Casimir inequalities for a spin-(1, 3/2, ½, ½) Heisenberg strip with four sites, three squares and one pendant spin per cell

Each cell n ∈ ℤ has spins aₙ, bₙ, cₙ and dₙ of lengths 1, 3/2, ½ and ½ (ħ = 1), and

H = Σₙ [aₙ·bₙ + aₙ·cₙ + aₙ·aₙ₊₁ + cₙ·dₙ + cₙ·cₙ₊₁ + dₙ·aₙ₊₁].

Bound the ground-state energy per cell, e, in exact rationals by adding angular momenta.

Bounds and percentage ranges are rounded outwards (lower ends down, upper ends up). The gap and percentages come from the printed bounds.

Averaged over n, let x = ⟨aₙ·bₙ⟩, y = ⟨aₙ·cₙ⟩, z = ⟨aₙ·aₙ₊₁⟩, u = ⟨cₙ·dₙ⟩, v = ⟨cₙ·cₙ₊₁⟩ and w = ⟨dₙ·aₙ₊₁⟩, so that e = x + y + z + u + v + w. A block here is two groups of spins, with one coupling inside each and one between them. The pairs in a group of total length A add up to [A(A + 1) − Σs(s + 1)]/2, and groups of lengths A ≥ B have a scalar product in [−B(A + 1), AB]. A block's lowest level is a linear inequality on the means, and a linear program combines these.

Single bonds give x ≥ −5/2, y ≥ −1, z ≥ −2, u ≥ −3/4, v ≥ −3/4 and w ≥ −1, so e ≥ −5/2 − 1 − 2 − 3/4 − 3/4 − 1 = −8.

Blocks of three spins:
- a₁·(b₁ + a₂) ≥ −1×(5/2 + 1), so x + z ≥ −7/2 (the last optimum had −9/2).
- c₂·(c₁ + a₂) ≥ −½×(3/2 + 1), so y + v ≥ −5/4 (was −7/4).
- d₁·(c₁ + a₂) ≥ −½×(3/2 + 1), so u + w ≥ −5/4 (was −7/4).
Then e = (x + z) + (y + v) + (u + w) ≥ −7/2 − 5/4 − 5/4 = −6. An optimal point is x = −2, y = −1, z = −3/2, u = −1/4, v = −1/4, w = −1.

Blocks of four spins:
- a₂·(a₁ + d₁ + b₂) ≥ −1×(3 + 1), so x + z + w ≥ −4 (was −9/2).
- c₂·(c₁ + a₂ + d₂) ≥ −½×(2 + 1), so y + u + v ≥ −3/2.
Then e = (x + z + w) + (y + u + v) ≥ −4 − 3/2 = −11/2 = −5.5. An optimal point is x = −9/5, y = −4/5, z = −13/10, u = −7/20, v = −7/20, w = −9/10. Such blocks of five or six gain nothing in x, y, z, u, v and w alone.

All two-group blocks of up to six among nine consecutive spins (ordered a₁, b₁, c₁, d₁, a₂, …), with 32 unknowns, stay at −11/2.

From above, take products of blocks in which two groups at full length are coupled to their least total spin. The projection theorem gives the moments, and a bond between blocks has their product. Periods of 1 and 2 cells were searched.
- Single spins, repeated every two cells: point a₁, d₁, b₂, c₂ up and b₁, c₁, a₂, d₂ down. Then x = −3/2, y = −1/2, z = −1, u = −1/4, v = −1/4 and w = −1/2, so e ≤ −4.
- Pairs: nothing lower was found.
- Up to five spins, repeated every two cells: couple d₁ + b₂ + c₂ (spin 5/2) with a₂ to total spin 3/2, pointing down, so that, for example, ⟨a₂·b₂⟩ = −21/10, ⟨d₁·a₂⟩ = −7/10, ⟨bᶻ₂⟩ = −63/50, ⟨dᶻ₁⟩ = −21/50 and ⟨aᶻ₂⟩ = 3/5; likewise d₂ + b₃ + c₃ with a₃, pointing up. Then x = −21/10, y = −7/10, z = −9/25, u = −441/2500, v = −441/2500 and w = −7/10, so e ≤ −2633/625 = −4.2128.

Numerically, locally translation-invariant density matrices on 9 spins certify e ≥ −5.143 (3 s for the best cluster tried), and a matrix-product state of bond dimension 32 certifies e ≤ −4.878 (2 s). The gap between the rational bounds −11/2 and −2633/625 is 1.29, about 26% of |e| ≈ 4.878. By the numerical bounds, the rational lower bound's own error is 27 to 49% of that gap.

The matrix-product state has x = −2.003, y = −0.563, z = −0.992, u = −0.393, v = −0.308 and w = −0.620 (uncertified). Its excess over −11/2, which includes its own error, is the sum of each inequality's slack times its multiplier:

inequality | slack | multiplier | product
x + z + w ≥ −4 | 0.385 | 1 | 0.385
y + u + v ≥ −3/2 | 0.236 | 1 | 0.236

These products, from the rounded means, add up to 0.621.

With coupling J on the w bonds, e = x + y + z + u + v + Jw. Other blocks then matter too:
- a₂·(d₁ + b₂ + c₂ + a₃) ≥ −1×(7/2 + 1), so x + y + z + w ≥ −9/2.
- c₂·(c₁ + a₂ + d₂ + c₃) ≥ −½×(5/2 + 1), so y + u + 2v ≥ −7/4.

J | optimal x, y, z, u, v, w | e ≥
0 to 3/2 | −5/2, −1/2, −1, −3/4, −1/4, −1/2 | −5 − (1/2)J
3/2 to 4 | −2, −1/2, −1, −1/4, −1/2, −1 | −17/4 − J